Ising diamond chain, with J₁, J₂, J₃, J₄ and h

Each cell of an infinite diamond chain has spins a, b and c, each ±1. A prime marks a spin of the previous cell. The energy is the sum over cells of w = J₁bc + J₂(ab + ac′) + J₃(ac + ab′) + J₄aa′b′c′ − h(a + b + c). Bound the least energy per cell, E₀, over all sequences, for (J₁, J₂, J₃, J₄, h) = (2, −2, 2, 1, 2), (1, 2, 5, −1, 14) and (3, 2, 1, −3, 9).

A sequence is a walk v → v′ on 8 states, the last cell, and w(x) is the cost of appending x. For any function u, u(v′) − u(v) telescopes, so E₀ ≥ min [w + u(v′) − u(v)] over all steps. Any cycle's mean cost is an upper bound, and the best u reaches the minimum mean cycle.

For (2, −2, 2, 1, 2), no step is cheaper than appending ++− to +−+, so E₀ ≥ −2 − 4 − 4 − 1 − 2 = −13. Howard's policy iteration chooses one step p from each state, at first the cheapest. It keeps the best cycle, reroutes the states that miss it, and solves u(v) = w − (cycle mean) + u(v′) along p. The next round takes the steps of least w + u(v′). The table gives each round's p, after rerouting, and its u.

v | w(+++) | w(++−) | w(+−+) | w(+−−) | w(−++) | w(−+−) | w(−−+) | w(−−−) | p₁ | u₁
+++ | −3 | −7 | 1 | 5 | −1 | 3 | −5 | 7 | ++− | 2
++− | −1 | −5 | 3 | 7 | −3 | 1 | −7 | 5 | −−+ | 0
+−+ | −9 | −13 | −5 | −1 | 5 | 9 | 1 | 13 | ++− | −4
+−− | −3 | −7 | 1 | 5 | −1 | 3 | −5 | 7 | ++− | 2
−++ | −5 | −9 | −1 | 3 | 1 | 5 | −3 | 9 | ++− | 0
−+− | 1 | −3 | 5 | 9 | −5 | −1 | −9 | 3 | −−+ | −2
−−+ | −7 | −11 | −3 | 1 | 3 | 7 | −1 | 11 | ++− | −2
−−− | −5 | −9 | −1 | 3 | 1 | 5 | −3 | 9 | ++− | 0

Round 1: repeating (−−+ ++−) gives E₀ ≤ −9. Take u = u₁. Then no excess Δ = w + u(v′) − u(v) + 9 is negative:

v | u | Δ(+++) | Δ(++−) | Δ(+−+) | Δ(+−−) | Δ(−++) | Δ(−+−) | Δ(−−+) | Δ(−−−)
+++ | 2 | 6 | 0 | 4 | 14 | 6 | 8 | 0 | 14
++− | 0 | 10 | 4 | 8 | 18 | 6 | 8 | 0 | 14
+−+ | −4 | 6 | 0 | 4 | 14 | 18 | 20 | 12 | 26
+−− | 2 | 6 | 0 | 4 | 14 | 6 | 8 | 0 | 14
−++ | 0 | 6 | 0 | 4 | 14 | 10 | 12 | 4 | 18
−+− | −2 | 14 | 8 | 12 | 22 | 6 | 8 | 0 | 14
−−+ | −2 | 6 | 0 | 4 | 14 | 14 | 16 | 8 | 22
−−− | 0 | 6 | 0 | 4 | 14 | 10 | 12 | 4 | 18

Δ vanishes along −−+ → ++− → −−+, which repeats (++− −−+), so E₀ = 2J₂ + J₄ − J₁ − 2J₃ = −9. No other cycle ties. A cheapest fault, …(++− −−+) ++− ++− −−+ (++− −−+)…, pays 4 on ++− → ++−. Now vary J₂ alone. As E₀ is concave, certificates at the crossings and limits (not shown) prove the whole table.

a ground state | E₀ | range
(++− −−+) | 2J₂ − 5 | J₂ ≤ 0
(++−) | −5 | 0 ≤ J₂ ≤ 1
(−++) | −3 − 2J₂ | J₂ ≥ 1

For (1, 2, 5, −1, 14), no step is cheaper than appending +++ to +−−, so E₀ ≥ 1 − 1 − 42 = −42.

v | w(+++) | w(++−) | w(+−+) | w(+−−) | w(−++) | w(−+−) | w(−−+) | w(−−−) | p₁ | u₁
+++ | −28 | −12 | −6 | 14 | −26 | 10 | 4 | 44 | +++ | 0
++− | −30 | −14 | −8 | 12 | −24 | 12 | 6 | 46 | +++ | −2
+−+ | −36 | −20 | −14 | 6 | −18 | 18 | 12 | 52 | +++ | −8
+−− | −42 | −26 | −20 | 0 | −12 | 24 | 18 | 58 | +++ | −14
−++ | −26 | −10 | −4 | 16 | −28 | 8 | 2 | 42 | +++ | 2
−+− | −32 | −16 | −10 | 10 | −22 | 14 | 8 | 48 | +++ | −4
−−+ | −38 | −22 | −16 | 4 | −16 | 20 | 14 | 54 | +++ | −10
−−− | −40 | −24 | −18 | 2 | −14 | 22 | 16 | 56 | +++ | −12

Round 1: repeating (+++) gives E₀ ≤ −28. Take u = u₁. Then no excess Δ = w + u(v′) − u(v) + 28 is negative:

v | u | Δ(+++) | Δ(++−) | Δ(+−+) | Δ(+−−) | Δ(−++) | Δ(−+−) | Δ(−−+) | Δ(−−−)
+++ | 0 | 0 | 14 | 14 | 28 | 4 | 34 | 22 | 60
++− | −2 | 0 | 14 | 14 | 28 | 8 | 38 | 26 | 64
+−+ | −8 | 0 | 14 | 14 | 28 | 20 | 50 | 38 | 76
+−− | −14 | 0 | 14 | 14 | 28 | 32 | 62 | 50 | 88
−++ | 2 | 0 | 14 | 14 | 28 | 0 | 30 | 18 | 56
−+− | −4 | 0 | 14 | 14 | 28 | 12 | 42 | 30 | 68
−−+ | −10 | 0 | 14 | 14 | 28 | 24 | 54 | 42 | 80
−−− | −12 | 0 | 14 | 14 | 28 | 28 | 58 | 46 | 84

Δ vanishes along +++ → +++, which repeats (+++), so E₀ = J₁ + 2J₂ + 2J₃ + J₄ − 3h = −28. The only other such cycle, (−++), shares no state with it, so there is no residual entropy. Now vary h ≥ 0 alone.

a ground state | E₀ | range
(−++) | −14 − h | 0 ≤ h ≤ 14
(+++) | 14 − 3h | h ≥ 14

For (3, 2, 1, −3, 9), no step is cheaper than appending +++ to +−−, so E₀ ≥ 3 − 3 − 27 = −27.

v | w(+++) | w(++−) | w(+−+) | w(+−−) | w(−++) | w(−+−) | w(−−+) | w(−−−) | p₁ | u₁
+++ | −21 | −11 | −13 | 9 | −9 | 5 | 7 | 33 | +++ | 0
++− | −19 | −9 | −11 | 11 | −11 | 3 | 5 | 31 | +++ | 2
+−+ | −17 | −7 | −9 | 13 | −13 | 1 | 3 | 29 | +++ | 4
+−− | −27 | −17 | −19 | 3 | −3 | 11 | 13 | 39 | +++ | −6
−++ | −15 | −5 | −7 | 15 | −15 | −1 | 1 | 27 | +++ | 6
−+− | −25 | −15 | −17 | 5 | −5 | 9 | 11 | 37 | +++ | −4
−−+ | −23 | −13 | −15 | 7 | −7 | 7 | 9 | 35 | +++ | −2
−−− | −21 | −11 | −13 | 9 | −9 | 5 | 7 | 33 | +++ | 0

Round 1: repeating (+++) gives E₀ ≤ −21. Take u = u₁. Then no excess Δ = w + u(v′) − u(v) + 21 is negative:

v | u | Δ(+++) | Δ(++−) | Δ(+−+) | Δ(+−−) | Δ(−++) | Δ(−+−) | Δ(−−+) | Δ(−−−)
+++ | 0 | 0 | 12 | 12 | 24 | 18 | 22 | 26 | 54
++− | 2 | 0 | 12 | 12 | 24 | 14 | 18 | 22 | 50
+−+ | 4 | 0 | 12 | 12 | 24 | 10 | 14 | 18 | 46
+−− | −6 | 0 | 12 | 12 | 24 | 30 | 34 | 38 | 66
−++ | 6 | 0 | 12 | 12 | 24 | 6 | 10 | 14 | 42
−+− | −4 | 0 | 12 | 12 | 24 | 26 | 30 | 34 | 62
−−+ | −2 | 0 | 12 | 12 | 24 | 22 | 26 | 30 | 58
−−− | 0 | 0 | 12 | 12 | 24 | 18 | 22 | 26 | 54

Δ vanishes along +++ → +++, which repeats (+++), so E₀ = J₁ + 2J₂ + 2J₃ + J₄ − 3h = −21. No other cycle ties. A cheapest fault, …(+++) ++− +++ (+++)…, pays 12 on +++ → ++−. Now vary h ≥ 0 alone.

a ground state | E₀ | range
(+−+ −+−) | −8 | 0 ≤ h ≤ 2
(−++) | −6 − h | 2 ≤ h ≤ 6
(+++) | 6 − 3h | h ≥ 6